22 free fermions in a polyomino of 13 squares

A B C ·
D E F ·
G H I J
K L M ·

A to M are unit squares. Spinless fermions fill the lowest 22 levels λₙ of the continuum −∇² in their union, which has hard walls. Bound each level and the total energy. Which level is sin πx sin πy?

Bounds are rounded outwards (lower ones down, upper ones up). Gaps and percentages come from the printed bounds.

With area 13, the Li–Yau bound on the sum is 2π×22²/13 ≥ 233.9. Cutting the region into rectangles, and freeing each side that isn't entirely wall, lowers every level. A rectangle's levels are π² times the sum of (half-waves/length)² along x and y:

piece | size | hard on | levels/π²
ABCDEFGHIKLM | 3×4 | left, bottom, top | (1/6)² + (1/4)² = 13/144; (1/6)² + (1/2)² = 5/18; (1/2)² + (1/4)² = 5/16; (1/2)² + (1/2)² = 1/2; (1/6)² + (3/4)² = 85/144; (5/6)² + (1/4)² = 109/144; (1/2)² + (3/4)² = 13/16; (5/6)² + (1/2)² = 17/18; (1/6)² + 1 = 37/36; (1/2)² + 1 = 5/4; (5/6)² + (3/4)² = 181/144; (7/6)² + (1/4)² = 205/144; (1/6)² + (5/4)² = 229/144; (7/6)² + (1/2)² = 29/18; (5/6)² + 1 = 61/36; (1/2)² + (5/4)² = 29/16; (7/6)² + (3/4)² = 277/144; (5/6)² + (5/4)² = 325/144; (1/6)² + (3/2)² = 41/18; (3/2)² + (1/4)² = 37/16; (7/6)² + 1 = 85/36; too high: (1/2)² + (3/2)² = 5/2
J | 1×1 | right, bottom, top | (1/2)² + 1 = 5/4; too high: (3/2)² + 1 = 13/4

Hard partitions raise every level:

piece | size | levels/π²
ABCDEFGHIKLM | 3×4 | (1/3)² + (1/4)² = 25/144; (1/3)² + (1/2)² = 13/36; (2/3)² + (1/4)² = 73/144; (1/3)² + (3/4)² = 97/144; (2/3)² + (1/2)² = 25/36; (2/3)² + (3/4)² = 145/144; 1 + (1/4)² = 17/16; (1/3)² + 1 = 10/9; 1 + (1/2)² = 5/4; (2/3)² + 1 = 13/9; 1 + (3/4)² = 25/16; (1/3)² + (5/4)² = 241/144; (4/3)² + (1/4)² = 265/144; 1 + 1 = 2; (2/3)² + (5/4)² = 289/144; (4/3)² + (1/2)² = 73/36; (4/3)² + (3/4)² = 337/144; (1/3)² + (3/2)² = 85/36; 1 + (5/4)² = 41/16; (2/3)² + (3/2)² = 97/36; (4/3)² + 1 = 25/9; too high: (5/3)² + (1/4)² = 409/144
J | 1×1 | 1 + 1 = 2; too high: 1 + 2² = 5

Crouzeix–Raviart levels μₙ on triangles of diameter at most h give 1/λₙ ≤ 1/μₙ + (0.1893h)² (Liu). This proves λ₂₄ ≥ 28.9, which lets the Lehmann–Goerisch method turn 23 piecewise polynomial Ritz functions into lower bounds. Level by level, there are four lower bounds and two upper ones:

n | ≥ cut | ≥ enclosing 4×4 box | ≥ Liu | ≥ Lehmann | ≤ Ritz | ≤ partitioned
1 | 0.89 | 1.23 | 1.65 | 1.66026 | 1.66027 | 1.72
2 | 2.74 | 3.08 | 3.52 | 3.52692 | 3.52693 | 3.57
3 | 3.08 | 3.08 | 4.72 | 4.74504 | 4.74506 | 5.01
4 | 4.93 | 4.93 | 6.60 | 6.62175 | 6.62176 | 6.65
5 | 5.82 | 6.16 | 6.68 | 6.70641 | 6.70642 | 6.86
6 | 7.47 | 6.16 | 9.35 | 9.42077 | 9.42080 | 9.94
7 | 8.01 | 8.01 | 9.92 | 9.96074 | 9.96076 | 10.49
8 | 9.32 | 8.01 | 10.88 | 10.93532 | 10.93533 | 10.97
9 | 10.14 | 10.48 | 11.81 | 11.87970 | 11.87972 | 12.34
10 | 12.33 | 10.48 | 13.53 | 13.61842 | 13.61844 | 14.26
11 | 12.33 | 11.10 | 14.66 | 14.75155 | 14.75158 | 15.43
12 | 12.40 | 12.33 | 15.38 | 15.48327 | 15.48330 | 16.52
13 | 14.05 | 12.33 | 16.37 | 16.50448 | 16.50450 | 18.17
14 | 15.69 | 15.42 | 18.24 | 18.40206 | 18.40208 | 19.74
15 | 15.90 | 15.42 | 19.54 | 19.70718 | 19.70724 | 19.74
16 | 16.72 | 16.03 | 19.60 | 19.73920 | 19.73921 | 19.81
17 | 17.88 | 16.03 | 19.77 | 19.94846 | 19.94852 | 20.02
18 | 18.98 | 17.88 | 22.60 | 22.82229 | 22.82248 | 23.10
19 | 22.27 | 17.88 | 23.04 | 23.29226 | 23.29235 | 23.31
20 | 22.48 | 19.73 | 24.77 | 25.01030 | 25.01087 | 25.30
21 | 22.82 | 20.97 | 25.49 | 25.78117 | 25.78171 | 26.60
22 | 23.30 | 20.97 | 26.28 | 26.57260 | 26.57347 | 27.42

Below, bracketing sums the cut and partitioned columns, and the finer Liu row and the last row sum theirs. The other rows are separate runs. Rows with a polynomial degree use Lehmann–Goerisch and Ritz, on meshes that are plain or graded towards the re-entrant corners. Liu's totals are compared with the last upper bound.

method | size | total ≥ | total ≤ | gap/upper | time
bracketing | 2 and 2 pieces | 279 | 337 | 17% | –
Liu, h = 0.35 | 592 edges | 291.2 | – | 11% | 0.1 s
Liu, h = 0.088 | 9856 edges | 324.4 | – | 0.82% | 2.2 s
degree 2 | 177 functions | no bound, as Ritz value 23 is 29.27 | 338.8 | – | 20 ms
degree 3 | 421 functions | 323.7 | 327.8 | 1.3% | 60 ms
degree 3, graded | 625 functions | 324.6 | 327.6 | 0.92% | 80 ms
degree 5, graded | 2381 functions | 327.0901 | 327.0928 | 0.00083% | 0.3 s

The function sin πx sin πy vanishes on every grid line, so 2π² = 19.739… is an exact level. Only the enclosure of λ₁₆ contains it, so it is that level, and simple. It has 13 nodal domains, where Courant's theorem allows 16.